Temple's inequality for a Coulomb potential with a 1/r⁴ core in two dimensions

(a) A particle in two dimensions has H = −∇² + V with V = 9/r⁴ − 4/r (ħ²/2m = 1). E₀ is its lowest energy with angular momentum ℓ = 1. Enclose E₀ from the mean and variance of H in simple states, with a proved bound on the next level.
(b) As in (a), with V = 9/r⁴ − 8/r.
(c) As in (a), with V = 9/r⁴ − 12/r.

Bounds are rounded outwards (lower ones down, upper ones up), ρ is rounded down, and energy variances are rounded up. Gaps and percentages come from the rounded numbers as printed.

(a) Writing ψ = re^(iθ)f(r) makes f a radial function in 4 dimensions, with ∇²f = f″ + 3f′/r and weight r³.

Let E₁ be the bottom of the rest of the spectrum in this sector. The Kratzer potential V₀ = 133/(36r²) − 44/(9r) has levels eₙ = −484/(9(3n + 8)²). Since
  r⁴(V − V₀ + 5/512) = 5r⁴/512 + 8r³/9 − 133r²/36 + 9 = (r − 8/3)²(5r²/512 + 271r/288 + 271/216) + 19/243 ≥ 0
min–max gives E₁ ≥ −4/9 − 5/512 = −2093/4608.

If E₁ ≥ ρ, then (H − E₀)(H − ρ) ≥ 0, so a state of mean energy η < ρ and variance σ² gives Temple's bounds η − σ²/(ρ − η) ≤ E₀ ≤ η. Take ρ = −23/50.

For f = φ = r³ e^(−r), (H + 1)f = (5/r − 15/r² + 9/r⁴)φ. Averaging over the normalized φ², ⟨rⁿ⁺¹⟩/⟨rⁿ⟩ = (n + 10)/2, so ⟨1/r⁸⟩ = 2/2835, ⟨1/r⁶⟩ = 1/945, ⟨1/r⁵⟩ = 2/945, ⟨1/r⁴⟩ = 1/189, ⟨1/r³⟩ = 1/63, ⟨1/r²⟩ = 1/18 and ⟨1/r⟩ = 2/9. Then
  (f, (H + 1)f) = ⟨5/r − 15/r² + 9/r⁴⟩ = 10/9 − 5/6 + 1/21 = 41/126
  ‖(H + 1)f‖² = ⟨25/r² − 150/r³ + 225/r⁴ + 90/r⁵ − 270/r⁶ + 81/r⁸⟩ = 25/18 − 50/21 + 25/21 + 4/21 − 2/7 + 2/35 = 101/630
so η = −1 + 41/126 = −85/126 and σ² = 101/630 − (41/126)² < 0.0545. Thus E₀ ≥ −85/126 − 0.0545/(−23/50 + 85/126) > −0.929.

So −0.929 ≤ E₀ ≤ −0.674, a gap of 37% of the height above the bottom of the well (0.696). Numerically (uncertified) E₀ ≈ −0.7463. On the same scale the lower bound misses it by 26%, and the upper by 10%. By Eckart's inequality this state has a squared overlap of at least (ρ − η)/(ρ − E₀) ≥ (338/1575)/(−23/50 + 0.929) ≥ 0.45 with the true one.

(b) The Kratzer potential V₀ = 21/(4r²) − 48/(5r) has levels eₙ = −576/(25(n + 3)²). Since
  r⁴(V − V₀) = 8r³/5 − 21r²/4 + 9 = (r − 2)²(8r/5 + 11/80) + (81/80)(r − 26/9)² ≥ 0
min–max gives E₁ ≥ −36/25.

Take ρ = −29/20.

For f = φ = r⁴ e^(−2r), (H + 4)f = (14/r − 24/r² + 9/r⁴)φ. Averaging over the normalized φ², ⟨rⁿ⁺¹⟩/⟨rⁿ⟩ = (n + 12)/4, so ⟨1/r⁸⟩ = 512/51975, ⟨1/r⁶⟩ = 128/10395, ⟨1/r⁵⟩ = 64/3465, ⟨1/r⁴⟩ = 16/495, ⟨1/r³⟩ = 32/495, ⟨1/r²⟩ = 8/55 and ⟨1/r⟩ = 4/11. Then
  (f, (H + 4)f) = ⟨14/r − 24/r² + 9/r⁴⟩ = 56/11 − 192/55 + 16/55 = 104/55
  ‖(H + 4)f‖² = ⟨196/r² − 672/r³ + 576/r⁴ + 252/r⁵ − 432/r⁶ + 81/r⁸⟩ = 1568/55 − 7168/165 + 1024/55 + 256/55 − 2048/385 + 1536/1925 = 22048/5775
so η = −4 + 104/55 = −116/55 and σ² = 22048/5775 − (104/55)² < 0.243. Thus E₀ ≥ −116/55 − 0.243/(−29/20 + 116/55) > −2.478.

So −2.478 ≤ E₀ ≤ −2.109, a gap of 25% of the height above the bottom of the well (1.45). Numerically (uncertified) E₀ ≈ −2.1797. On the same scale the lower bound misses it by 21%, and the upper by 4.9%. By Eckart's inequality this state has a squared overlap of at least (ρ − η)/(ρ − E₀) ≥ (29/44)/(−29/20 + 2.478) ≥ 0.64 with the true one.

(c) The Kratzer potential V₀ = 253/(36r²) − 130/(9r) has levels eₙ = −4225/(9(3n + 10)²). Since
  r⁴(V − V₀) = 22r³/9 − 253r²/36 + 9 = (22/9)r(r − 2)² + (11/4)(r − 16/9)² + 25/81 ≥ 0
min–max gives E₁ ≥ −25/9.

Take ρ = −25/9.

For f = φ = r⁵ e^(−3r), (H + 9)f = (27/r − 35/r² + 9/r⁴)φ. Averaging over the normalized φ², ⟨rⁿ⁺¹⟩/⟨rⁿ⟩ = (n + 14)/6, so ⟨1/r⁸⟩ = 162/5005, ⟨1/r⁶⟩ = 27/715, ⟨1/r⁵⟩ = 36/715, ⟨1/r⁴⟩ = 54/715, ⟨1/r³⟩ = 18/143, ⟨1/r²⟩ = 3/13 and ⟨1/r⟩ = 6/13. Then
  (f, (H + 9)f) = ⟨27/r − 35/r² + 9/r⁴⟩ = 162/13 − 105/13 + 486/715 = 3621/715
  ‖(H + 9)f‖² = ⟨729/r² − 1890/r³ + 1225/r⁴ + 486/r⁵ − 630/r⁶ + 81/r⁸⟩ = 2187/13 − 34020/143 + 13230/143 + 17496/715 − 3402/143 + 13122/5005 = 130869/5005
so η = −9 + 3621/715 = −2814/715 and σ² = 130869/5005 − (3621/715)² < 0.501. Thus E₀ ≥ −2814/715 − 0.501/(−25/9 + 2814/715) > −4.37.

So −4.37 ≤ E₀ ≤ −3.93, a gap of 20% of the height above the bottom of the well (2.23). Numerically (uncertified) E₀ ≈ −4.015. On the same scale the lower bound misses it by 16%, and the upper by 3.8%. By Eckart's inequality this state has a squared overlap of at least (ρ − η)/(ρ − E₀) ≥ (7451/6435)/(−25/9 + 4.37) ≥ 0.72 with the true one.